Lower bounds from smaller clusters, for a negative biexciton with hole mass 10 and electron masses 2, 2 and 1

Five point charges move in continuous three-dimensional space, with H = Σ pᵢ²/2mᵢ + Σᵢ<ⱼ qᵢqⱼ/rᵢⱼ and ħ = 1. Particles 1 to 5 have charges +1, +1, −1, −1, −1 and masses 10, 10, 2, 2, 1. E is the bottom of the spectrum, at zero total momentum, with identical particles symmetric in space. Labels such as 13 name groups of particles. Bound E by splitting H.

Bounds are rounded outwards (lower ones down, upper ones up). Gaps, and percentages of them, come from the printed numbers.

If H is split into pieces, E is at least the sum of their ground energies. An attraction −g/r with kinetic energy νk²/2, where the momentum k is conjugate to the separation, has the ground energy −g²/(2ν). An isolated pair has ν = 1/mᵢ + 1/mⱼ:
attracting pairs | g | ν | energy alone
13, 14, 23, 24 | 1 | 0.6 | −5/6
15, 25 | 1 | 1.1 | −5/11

Drop the repulsions (12, 34, 35, 45) and divide each particle's kinetic energy equally among its attractions. Rounded down, the pairs get ν₁₃ = ν₁₄ = ν₂₃ = ν₂₄ = 0.2833; ν₁₅ = ν₂₅ = 8/15, so E ≥ −½[4 × 1/0.2833 + 2 × 1/(8/15)] ≥ −8.9347. Better, particle 1 gives 0.5 to 13 and 0.5 to 14; 2 gives 0.5 to 23 and 0.5 to 24; 3 gives 0.5 to 13 and 0.5 to 23; 4 gives 0.5 to 14 and 0.5 to 24; 5 gives 0.5 to 15 and 0.5 to 25. Then ν₁₃ = ν₁₄ = ν₂₃ = ν₂₄ = 0.3; ν₁₅ = ν₂₅ = 0.5, and E ≥ −½[4 × 1/0.3 + 2 × 1/0.5] ≥ −8.6667.

At zero total momentum p₁ can be eliminated, and any combination Σcₙpₙ with cⱼ − cᵢ = 1 (and c₁ = 0) is conjugate to the separation of i and j. A semidefinite program picks
k₁₃ = 0.333p₂ + p₃ + 0.204p₄ + 0.21p₅, ν₁₃ = 0.394
k₁₄ = 0.333p₂ + 0.204p₃ + p₄ + 0.21p₅, ν₁₄ = 0.394
k₁₅ = 0.142p₂ + 0.089p₃ + 0.089p₄ + p₅, ν₁₅ = 0.605
k₂₃ = −0.333p₂ + 0.667p₃ − 0.129p₄ − 0.124p₅, ν₂₃ = 0.394
k₂₄ = −0.333p₂ − 0.129p₃ + 0.667p₄ − 0.124p₅, ν₂₄ = 0.394
k₂₅ = −0.142p₂ − 0.053p₃ − 0.053p₄ + 0.858p₅, ν₂₅ = 0.605
To three decimals, Σνk² is 0.199p₂² + 0.599p₃² + 0.599p₄² + 1.097p₅² + 0.199p₂·p₃ + 0.199p₂·p₄ + 0.2p₂·p₅ + 0.199p₃·p₄ + 0.199p₃·p₅ + 0.199p₄·p₅, and twice the kinetic energy is 0.2p₂² + 0.6p₃² + 0.6p₄² + 1.1p₅² + 0.2p₂·p₃ + 0.2p₂·p₄ + 0.2p₂·p₅ + 0.2p₃·p₄ + 0.2p₃·p₅ + 0.2p₄·p₅. Unrounded, the latter minus the former is positive semidefinite. So E ≥ −½[4 × 1/0.394 + 2 × 1/0.605] ≥ −6.7291.

A triple can also keep part of a repulsion. Each takes a positive part of the kinetic form, which fixes its three ν (rounded here, with their shares of the isolated values; the rest of each is spent in triples that lack that pair). Its energy is at least inf (hφ)/φ for its Hamiltonian h and any φ > 0 (Barta). Here log φ is a polynomial of 255 terms in compactified distances, and Bernstein expansions verify the infimum. With optimized shares:
134 (and likewise 234): potential −0.31/r₁₃ − 0.31/r₁₄ + 0.5/r₃₄, with ν₁₃ = 0.1445 (24%), ν₁₄ = 0.1445 (24%), ν₃₄ < 0.0001. Its pair 13 alone would have −0.3325, and the triple is above −0.33305.
135 (and likewise 145, 235, 245): potential −0.3/r₁₃ − 0.48/r₁₅ + 0.5/r₃₅, with ν₁₃ = 0.1291 (22%), ν₁₅ = 0.3306 (30%), ν₃₅ = 0.1183 (7.9%). Its pair 13 alone would have −0.3486, and the triple is above −0.34992.
123 (and likewise 124): potential −0.39/r₁₃ − 0.39/r₂₃ + 0.475/r₁₂, with ν₁₃ = 0.2311 (39%), ν₂₃ = 0.2311 (39%), ν₁₂ < 0.0001. Its pair 13 alone would have −0.3291, and the triple is above −0.33744.
125: potential −0.04/r₁₅ − 0.04/r₂₅ + 0.05/r₁₂, with ν₁₅ = 0.03603 (3.3%), ν₂₅ = 0.03603 (3.3%), ν₁₂ < 0.00001. Its pair 15 alone would have −0.02220, and the triple is above −0.02234.
So E ≥ −2 × 0.33305 − 4 × 0.34992 − 2 × 0.33744 − 0.02234 ≥ −2.7630.

From above, the separately calculated fragments 1234 + 5 give E ≤ −1.7621, which 300 correlated Gaussians don't improve. Relative to that energy:
pieces | E ≥ | gap | seconds
pairs, equal shares | −8.9347 | 407% | –
pairs, tuned shares | −8.6667 | 392% | –
pairs, mixed momenta | −6.7291 | 282% | 0.03
triples | −2.7630 | 57% | 100
Thus −2.7630 ≤ E ≤ −1.7621, from the row for triples. Triples close 80% of the gap that pairs leave.

The rest is uncertified. The triples' own trial energies add up to −2.7424, so up to about 2.1% of their gap comes from bounding them, and the rest from the splitting. With the repulsions dropped, the best triples would give about −6.43. The last column is the loss, relative to |E|, of the best splitting without that triple and its copies.
triple | loss without it
134 (×2) | 20%
135 (×4) | 39%
123 (×2) | 44%
125 | under 0.5%